A one-dimensional mixture of two Bose gases and one Fermi gas with contact repulsion

Spinless particles fill an infinite line, with ħ = 1, total density 1 and pair potentials λc δ(x − x′). We bound the ground-state energy per particle, E, at λ = 0.02, 0.1, 0.5 and 5.

Species | Density | Mass | c with A | c with B | c with C
A (boson) | 0.6 | 1 | 8 | 3 | 2
B (boson) | 0.1 | 1 | 3 | 6 | 4
C (fermion) | 0.3 | 1 | 2 | 4 | –

Bounds on E and e(γ) are rounded outwards (lower ones down, upper ones up). Gaps come from the printed numbers.

A Lieb–Liniger gas of density n, inverse mass μ and coupling g has the energy density μn³e(γ)/2, with γ = g/(μn). Here e rises from γ at weak coupling to π²/3, and is enclosed from its integral equation, at the unrounded γ. The lowest state of any symmetry is bosonic, so this is a lower bound for any set of species that share μ and g. Split H into such pieces, where the μ's of those that hold a species add to at most its 1/mass, and the g's of those that hold a pair to at most its λc. The pieces' energies add to a lower bound. Like fermions never meet, so their coupling counts as ∞.

λ | Piece | n | μ | g | γ | e(γ) ≥ | Energy
0.02 | ABC | 1 | 0.059 | 0.04 | 0.678 | 0.4704 | 0.01388
0.02 | AB | 0.7 | 0.18 | 0.02 | 0.159 | 0.1335 | 0.00412
0.02 | BC | 0.4 | 0.013 | 0.04 | 7.69 | 2.116 | 0.00088
0.02 | A | 0.6 | 0.761 | 0.1 | 0.219 | 0.1786 | 0.01468
0.02 | B | 0.1 | 0.748 | 0.02 | 0.267 | 0.2133 | 0.00008
0.02 | C | 0.3 | 0.928 | ∞ | ∞ | 3.289 | 0.04120
So E ≥ 0.0748.
0.1 | ABC | 1 | 0.22 | 0.2 | 0.909 | 0.5938 | 0.06532
0.1 | AB | 0.7 | 0.16 | 0.1 | 0.893 | 0.5855 | 0.01607
0.1 | BC | 0.4 | 0.063 | 0.2 | 7.94 | 2.140 | 0.00431
0.1 | A | 0.6 | 0.62 | 0.5 | 1.34 | 0.7969 | 0.05336
0.1 | B | 0.1 | 0.557 | 0.1 | 1.80 | 0.9769 | 0.00027
0.1 | C | 0.3 | 0.717 | ∞ | ∞ | 3.289 | 0.03184
So E ≥ 0.1711.
0.5 | ABC | 1 | 0.43 | 1 | 2.33 | 1.158 | 0.2490
0.5 | AB | 0.7 | 0.13 | 0.5 | 5.49 | 1.846 | 0.0412
0.5 | BC | 0.4 | 0.29 | 1 | 8.62 | 2.202 | 0.0204
0.5 | A | 0.6 | 0.44 | 2.5 | 9.47 | 2.271 | 0.1079
0.5 | B | 0.1 | 0.15 | 0.5 | 33.3 | 2.929 | 0.0002
0.5 | C | 0.3 | 0.28 | ∞ | ∞ | 3.289 | 0.0124
So E ≥ 0.431.
5 | ABC | 1 | 1 | 10 | 10.0 | 2.310 | 1.1550
So E ≥ 1.155. Unused coupling: AA 30, AB 5, BB 20, BC 10.

From above, a group of species shares one Lieb–Liniger wavefunction, with μ averaged over its particles and g over its pairs. Groups that overlap are independent, and add the mean field λc n n′ for each two of their species. Separate domains divide the line; n is then the density inside one, and its energy is weighted by its share.

λ | Group | Domain (share) | n | μ | g | γ | e(γ) ≤ | Energy
0.02 | A | 1 (1) | 0.6 | 1 | 0.16 | 0.267 | 0.2129 | 0.02299
0.02 | B | 1 (1) | 0.1 | 1 | 0.12 | 1.20 | 0.7334 | 0.00037
0.02 | C | 1 (1) | 0.3 | 1 | ∞ | ∞ | 3.290 | 0.04442
Mean field adds 0.01320, so E ≤ 0.0810.
0.1 | A | 1 (1) | 0.6 | 1 | 0.8 | 1.33 | 0.7925 | 0.08559
0.1 | B | 1 (1) | 0.1 | 1 | 0.6 | 6.00 | 1.919 | 0.00096
0.1 | C | 1 (1) | 0.3 | 1 | ∞ | ∞ | 3.290 | 0.04442
Mean field adds 0.06600, so E ≤ 0.1970.
0.5 | A | 1 (0.89) | 60/89 | 1 | 4 | 5.93 | 1.910 | 0.2604
0.5 | C | 1 (0.89) | 30/89 | 1 | ∞ | ∞ | 3.290 | 0.0561
0.5 | B | 2 (0.11) | 10/11 | 1 | 3 | 3.30 | 1.428 | 0.0590
Mean field adds 0.2022, so E ≤ 0.578.
5 | AB | 1 (0.69) | 70/69 | 1 | 1650/49 | 33.2 | 2.9281 | 1.0548
5 | C | 2 (0.31) | 30/31 | 1 | ∞ | ∞ | 3.2899 | 0.4622
So E ≤ 1.517.

Method | λ = 0.02 | λ = 0.1 | λ = 0.5 | λ = 5
E ≥, pieces of one species (0.02 s per λ) | 0.0677 | 0.1309 | 0.262 | 0.380
E ≥, pieces of up to two species (0.05 s) | 0.0743 | 0.1673 | 0.406 | 0.871
E ≥, pieces of up to three species (0.07 s) | 0.0748 | 0.1711 | 0.431 | 1.155
E ≤, all independent | 0.0810 | 0.1970 | 0.593 | 3.681
E ≤, one group | 1.6450 | 1.6450 | 1.645 | 1.645
E ≤, all apart | 0.2006 | 0.4488 | 0.955 | 1.532
E ≤, best grouping | 0.0810 | 0.1970 | 0.578 | 1.517
best gap/upper bound | 7.7% | 13% | 25% | 24%